Three qubits on a triangle with ZZ coupling, and two modes with anisotropic and bond coupling

With Pauli matrices X, Y, Z and untruncated oscillators a and b, in units of a's quantum,
H = 0.5(Z₁ + Z₂ + Z₃) − 0.5(Z₁Z₂ + Z₁Z₃ + Z₂Z₃) + a†a + b†b + [(0.6(X₁ − X₃) − 0.3i(Y₁ − Y₃))a† + h.c.] + 0.6(Z₁Z₂ − Z₂Z₃)(b + b†).
Bound the ground energy E from below, by sums of squares and by constraints on the ground state's moments.

Bounds are rounded outwards (lower ones down, upper ones up). Gaps and percentages come from the printed numbers, unless stated otherwise.

H is real and commutes with Z₂, Z₁Z₃(−1)^(a†a) and the relabelling (3 → 1, 1 → 3, a → −a, b → −b). A Ritz state with up to 10 quanta gives E ≤ −3.114736, which is S ≈ 0.115 below the uncoupled level at −3.000. Dropping the squares A†A with A = 0.6(X₁ − X₃) − 0.3i(Y₁ − Y₃) + a and A†A with A = 0.6(Z₁Z₂ − Z₂Z₃) + b leaves −1.62 + 0.14(Z₁ + Z₃) + 0.5Z₂ − 0.5(Z₁Z₂ + Z₂Z₃) + 0.72X₁X₃ + 0.18Y₁Y₃ + 0.22Z₁Z₃, so E ≥ −3.2893, a gap of 1.5 S.

Any other squares A†A may be dropped too, if what remains acts on the qubits alone. Letting A combine a, a†, b, b† and qubit operators of the same symmetry gives −3.2298, closing 34% of that gap. Further terms in A, the best pair first, with the runners-up in brackets:
Z₁Z₂Z₃b and Z₁Z₂Z₃b†: −3.1758, 65% closed (in their place, the pair with Z₁Z₃b would reach about −3.1758 and that with Y₁Y₃b −3.1990).
Z₁Z₂Z₃a and Z₁Z₂Z₃a†: −3.1638, 72% closed (in their place, the pair with Z₁Z₃a would reach about −3.1638 and that with X₁X₃a −3.1671).
X₁X₃b and X₁X₃b†: −3.1587, 75% closed (in their place, the pair with Y₁Y₃b would reach about −3.1587 and that with X₁Z₂X₃b −3.1587).
(X₁b + X₃b) and (X₁b† + X₃b†): −3.1239, 95% closed (in their place, the pair with (i(Y₁Z₂Z₃b + Z₁Z₂Y₃b)) would reach about −3.1239 and that with (X₁Z₂b + Z₂X₃b) −3.1239).
Y₁Z₂Y₃b and Y₁Z₂Y₃b†: −3.1217, 96% closed (in their place, the pair with Y₁Y₃b would reach about −3.1217 and that with Y₁Z₂Y₃a −3.1223).

Pruned and rounded, such a certificate is H = R + Σ Qᵢⱼvᵢ†vⱼ, with Q positive semidefinite and given by its lower triangle:
v = (X₁ − X₃, X₁Z₂Z₃ − Z₁Z₂X₃, i(Y₁Z₂Z₃ − Z₁Z₂Y₃), a, a†, Z₁Z₂Z₃a, Z₁Z₂Z₃a†),
Q = [0.009; 0.022, 0.145; −0.035, −0.228, 0.368; 0.02, −0.021, 0.027, 0.104; −0.003, 0.021, −0.028, −0.03, 0.013; −0.055, −0.328, 0.546, 0.013, −0.024, 0.867; 0, −0.028, 0.037, 0.024, −0.013, 0.03, 0.016].
v = (Z₁ − Z₃, Z₁Z₂ − Z₂Z₃, i(X₁Y₃ − Y₁X₃), b, b†, Z₁Z₂Z₃b, Z₁Z₂Z₃b†),
Q = [0.253; 0.025, 0.168; −0.095, 0.053, 0.081; 0.02, 0.241, 0.054, 0.438; −0.049, 0.023, 0.054, 0.002, 0.045; −0.287, −0.052, 0.054, −0.044, −0.002, 0.472; −0.049, 0.023, 0.054, 0.002, 0.044, −0.002, 0.045].
Expanding reproduces H's terms with oscillators, for example:
X₁a: 0.02 − 0.003 + 0.546 + 0.037 = 0.6
iY₁a: 0.328 − 0.028 = 0.3
Z₁Z₂b: 0.287 + 0.049 + 0.241 + 0.023 = 0.6
a†a: 0.104 + 0.013 + 0.867 + 0.016 = 1
b†b: 0.438 + 0.045 + 0.472 + 0.045 = 1
Z₁b: 0.02 − 0.049 + 0.052 − 0.023 = 0
iX₁Y₃b: −0.054 + 0.054 = 0
X₁Z₂Z₃a: −0.021 + 0.021 = 0
iY₁Z₂Z₃a: 0.055 − 0.027 − 0.028 = 0
iX₁Z₂Y₃b: 0.054 − 0.054 = 0
What remains is R = −2.167 + 0.044(Z₁ + Z₃) + 0.4Z₂ − 0.544(Z₁Z₂ + Z₂Z₃) + 0.374X₁X₃ − 0.09Y₁Y₃ + 0.504Z₁Z₃ + 0.212X₁Z₂X₃ + 0.072Y₁Z₂Y₃ − 0.102Z₁Z₂Z₃, whose lowest eigenvalue gives E ≥ −3.181. This short version closes 62% of the first gap.

Allowing every A that is linear in the oscillators is the same as minimizing ⟨H⟩ over moments of degree 2 with all ⟨A†A⟩ ≥ 0, and gives −3.1161. An eigenstate also has ⟨[H, O]⟩ = 0, which that optimum violates. Of the most violated cases, these four gain most, with shares from unrounded bounds:
[H, Z₁b] = −0.6Z₂ + 0.6Z₁Z₂Z₃ − Z₁b − 0.6(X₁ab − X₁a†b) − 1.2i(Y₁ab + Y₁a†b) has the mean −0.0071. Imposed alone, it closes 10% of what is left.
[H, Z₁Z₂b] = −0.6 + 0.6Z₁Z₃ − Z₁Z₂b − 0.6(X₁Z₂ab − X₁Z₂a†b) − 1.2i(Y₁Z₂ab + Y₁Z₂a†b) has the mean 0.0071. Imposed alone, it closes 10% of what is left.
[H, iX₁Y₃b] = −0.6(X₁Z₂X₃ + Y₁Z₂Y₃) + X₁X₃b − Y₁Y₃b − iX₁Y₃b − X₁Z₂X₃b + Y₁Z₂Y₃b + 1.2(X₁Z₃ab + X₁Z₃a†b) + 0.6i(Z₁Y₃ab − Z₁Y₃a†b) − 1.2(X₁Z₂X₃b² + X₁Z₂X₃b†b + Y₁Z₂Y₃b² + Y₁Z₂Y₃b†b) has the mean −0.0073. Imposed alone, it closes 4.1% of what is left.
[H, iX₁Z₂Y₃b] = −0.6(X₁X₃ + Y₁Y₃) − X₁X₃b + Y₁Y₃b + X₁Z₂X₃b − Y₁Z₂Y₃b − iX₁Z₂Y₃b − 1.2(X₁X₃b² + X₁X₃b†b + Y₁Y₃b² + Y₁Y₃b†b) + 1.2(X₁Z₂Z₃ab + X₁Z₂Z₃a†b) + 0.6i(Z₁Z₂Y₃ab − Z₁Z₂Y₃a†b) has the mean 0.0073. Imposed alone, it closes 4.1% of what is left.
A ground state has ⟨O†[H, O]⟩ ≥ 0 as well, since O cannot lower its energy. The cases that limit the fourth moments are
O = a²: ⟨1.2(X₁a†²a − X₃a†²a) − 0.6i(Y₁a†²a − Y₃a†²a) + 2a†²a²⟩ ≤ 0.
O = ab: ⟨0.6(X₁a†b†b − X₃a†b†b) − 0.3i(Y₁a†b†b − Y₃a†b†b) + 0.6(Z₁Z₂a†b†a − Z₂Z₃a†b†a) + 2a†b†ab⟩ ≤ 0.
O = b²: ⟨1.2(Z₁Z₂b†²b − Z₂Z₃b†²b) + 2b†²b²⟩ ≤ 0.

In the table O runs over the products whose commutator fits the degree, and ⟨Oᵢ†[H, Oⱼ]⟩ is a positive matrix. A row keeps the bound from a subset of its constraints if that came out higher.
constraints | moments | lower bound | gap/S | time
degree 2: squares | 81 | −3.1161 | 0.012 | 20 ms
and [H, O] | 81 | −3.11538 | 0.0056 | 30 ms
and O†[H, O] | 81 | −3.11538 | 0.0056 | 90 ms
degree 4: squares alone | 331 | −3.1161 | 0.012 | 0.5 s
and O†[H, O] for O = a², ab, b² | 331 | −3.114799 | 5.5e-4 | 0.5 s
and [H, O] | 331 | −3.114775 | 3.4e-4 | 0.6 s
and O†[H, O] | 331 | −3.114775* | 3.4e-4 | 4 s
*Proved, but the solver was too inaccurate to tell whether these constraints give more.
Squares of degree 4 alone gain nothing, as their quartic terms cannot cancel. The solver's residuals are bounded with the ground state's ‖aᵏψ‖ ≤ 1.8ᵏ and ‖bᵏψ‖ ≤ 1.2ᵏ, which follow from taking those powers for O. Maximizing ⟨H⟩ under the last row's constraints gives E ≤ −3.1125 with no trial state.

With ⟨H⟩ held below the Ritz bound, the sixth row encloses these moments of the equal mixture of ground states:
moment | first row's optimum (uncertified) | proved
⟨Z₁⟩ | −0.905 | [−0.9092, −0.9088]
⟨Z₂⟩ | −1.000 | [−1.0000, −0.9999]
⟨Z₁Z₂⟩ | 0.905 | [0.9088, 0.9092]
⟨Z₁Z₃⟩ | 0.847 | [0.8525, 0.8531]
⟨X₁a⟩ | −0.288 | [−0.2829, −0.2822]
⟨iY₁a⟩ | 0.116 | [0.1164, 0.1166]
⟨Z₁Z₂b⟩ | −0.025 | [−0.0215, −0.0213]
⟨a²⟩ | 0.415 | [0.4086, 0.4094]
⟨a†a⟩ | 0.218 | [0.2117, 0.2126]